Ground-state phase diagram of the 4-state Potts model on the Lieb lattice

The infinite Lieb lattice consists of the integer points (x, y) with no odd coordinate (type A) or one (type B), with metric R² = x² + y². Each site has one of 4 colours s, and H = Σ J δ(sᵢ, sⱼ), counting each pair once, with couplings labelled by symmetry class.

class | R² | example | pairs per site
1 | 1 | (0,0) to (1,0), A–B | 4/3
2 | 2 | (1,0) to (0,1), B–B | 4/3
3′ | 4 | (−1,0) to (1,0), B–B, a site at its midpoint | 2/3

Bound the ground-state energy per site, E₀, for all real J₁, J₂ and J₃′.

With spatial averages P = ⟨δ(sᵢ, sⱼ)⟩, the energy per site is E = (4/3)J₁P₁ + (4/3)J₂P₂ + (2/3)J₃′P₃′. An inequality that holds in every state of a small cluster can be averaged over all the cluster's symmetry images. That makes it a linear constraint on these moments in any configuration, periodic or not. Below, a, b, c, … are the values on a cluster's sites, in order, and brackets give the classes of their pairs.

On the straight row a (−1,0), b (0,0), c (1,0) [ab, bc in class 1; ac in 3′], weights 1, −1, 1 give ⟨Σ N²⟩ = 3 − 4P₁ + 2P₃′ ≥ 1, or L₁ = 1 − 2P₁ + P₃′ ≥ 0. Here N is the total weight of the sites of one colour, and 4 integers with a given sum have the least Σ N² when as equal as possible.
On the right triangle a (0,0), b (1,0), c (0,1) [ab, ac in 1; bc in 2], weights −1, 1, 1 give ⟨Σ N²⟩ = 3 − 4P₁ + 2P₂ ≥ 1, or L₂ = 1 − 2P₁ + P₂ ≥ 0.
On (−1,0), (1,0), (0,1) [ac, bc in 2; ab in 3′], weights 1, 1, −1 give ⟨Σ N²⟩ = 3 − 4P₂ + 2P₃′ ≥ 1, or L₃ = 1 − 2P₂ + P₃′ ≥ 0.
On the centred square a (0,−1), b (−1,0), c (0,0), d (1,0), e (0,1) [ac, bc, cd, ce in 1; ab, ad, be, de in 2; ae, bd in 3′], unit weights give ⟨Σ N²⟩ = 5 + 8P₁ + 8P₂ + 4P₃′ ≥ 4+1+1+1, or L₄ = −1 + 4P₁ + 4P₂ + 2P₃′ ≥ 0.
On the sites of L₄, weights 1, 1, −1, 1, 1 give ⟨Σ N²⟩ = 5 − 8P₁ + 8P₂ + 4P₃′ ≥ 1+1+1, or L₅ = 1 − 4P₁ + 4P₂ + 2P₃′ ≥ 0.
On the sites of L₄, weights 1, 1, −2, 1, 1 give ⟨Σ N²⟩ = 8 − 16P₁ + 8P₂ + 4P₃′ ≥ 1+1, or L₆ = 3 − 8P₁ + 4P₂ + 2P₃′ ≥ 0.

These, with the obvious P₁ ≥ 0, P₂ ≥ 0, P₃′ ≥ 0 and 1 − P₃′ ≥ 0, enclose a polytope with 12 vertices. As E is linear, its least value at a vertex bounds E₀ from below.

vertex | k with Lₖ = 0 | P₁ | P₂ | P₃′ | E
I | 1, 2, 3 | 1 | 1 | 1 | (4J₁ + 4J₂ + 2J₃′)/3
II | 2 | 1/2 | 0 | 1 | (2J₁ + 2J₃′)/3
III | 3 | 0 | 1 | 1 | (4J₂ + 2J₃′)/3
IV | – | 0 | 0 | 1 | 2J₃′/3
V | 1, 2, 6 | 3/4 | 1/2 | 1/2 | (3J₁ + 2J₂ + J₃′)/3
VI | 1, 3 | 1/2 | 1/2 | 0 | (2J₁ + 2J₂)/3
VII | 1, 5, 6 | 1/2 | 1/4 | 0 | (2J₁ + J₂)/3
VIII | 2, 5, 6 | 1/2 | 0 | 1/2 | (2J₁ + J₃′)/3
IX | 4, 5 | 1/4 | 0 | 0 | J₁/3
X | 3 | 0 | 1/2 | 0 | 2J₂/3
XI | 4 | 0 | 1/4 | 0 | J₂/3
XII | 4 | 0 | 0 | 1/2 | J₃′/3

Periodic structures realize these:
I: colour 1 everywhere.
II: colour 1 where y ≡ 1 mod 2; otherwise colour 2 (3-site cell).
III: colour 1 on type A and colour 2 on type B.
IV: colour 1 at (0,0); colour 2 at (1,0); otherwise colour 3, with periods (2,0), (0,2) (3-site cell).
V: colour 1 at (1,0); otherwise colour 2, with periods (2,2), (2,−2) (6-site √2×√2 cell).
VI: colour 1 where x + y ≡ 0, 1 mod 4; otherwise colour 2 (6-site √2×√2 cell).
VII: colour 1 at (0,1); colour 2 at (1,2); otherwise colour 3, with periods (2,2), (2,−2) (6-site √2×√2 cell).
VIII: colour 1 at (1,0); colour 2 at (1,2); otherwise colour 3, with periods (2,2), (2,−2) (6-site √2×√2 cell).
IX: colour 1 at (0,3); colour 2 at (0,1); colour 3 at (0,0), (1,0); otherwise colour 4, with periods (2,2), (2,−2) (6-site √2×√2 cell).
X: colour 1 where x − y ≡ 0 mod 4; colour 2 for 2; colour 3 for 3; otherwise colour 4 (6-site √2×√2 cell).
XI: colour 1 at (0,1); colour 2 at (1,0); colour 3 at (0,0), (0,2); otherwise colour 4, with periods (2,2), (2,−2) (6-site √2×√2 cell).
XII: colour 1 at (0,1); colour 2 at (0,3); colour 3 at (0,0), (0,2); otherwise colour 4, with periods (2,2), (2,−2) (6-site √2×√2 cell).

As all 12 are realized, the bound is always exact. A realized vertex is a ground state wherever no adjacent vertex (in brackets) is lower, for example:
VI: J₁ + J₂ + J₃′ ≥ 0 (I), J₂ ≤ 0 (VII), J₁ ≤ 0 (X).
VII: J₁ + J₂ + J₃′ ≥ 0 (V), J₂ ≥ 0 (VI), J₃′ ≥ J₂ (VIII), J₁ + J₂ ≤ 0 (IX).
VIII: J₃′ ≥ 0 (II), J₁ + 2J₂ ≥ 0 (V), J₂ ≥ J₃′ (VII), J₁ + J₃′ ≤ 0 (IX).
IX: J₁ + J₂ ≥ 0 (VII), J₁ + J₃′ ≥ 0 (VIII), J₂ ≥ J₁ (XI), J₃′ ≥ J₁ (XII).
X: J₂ + J₃′ ≥ 0 (III), J₁ ≥ 0 (VI), J₂ ≤ 0 (XI).
XI: J₁ ≥ J₂ (IX), J₂ ≥ 0 (X), J₃′ ≥ J₂ (XII).
XII: J₃′ ≥ 0 (IV), J₁ ≥ J₃′ (IX), J₂ ≥ J₃′ (XI).

The last table starts from the box in which each moment has its own range, and admits the Lₖ by cluster size. It counts the region's vertices and those that a structure realizes. The searches whose results were kept took 0.1 s.

inequalities | vertices | realized | relative volume
none | 8 | 3 | 2.06
up to 3 sites | 8 | 6 | 1.03
up to 5 sites | 12 | 12 | 1.00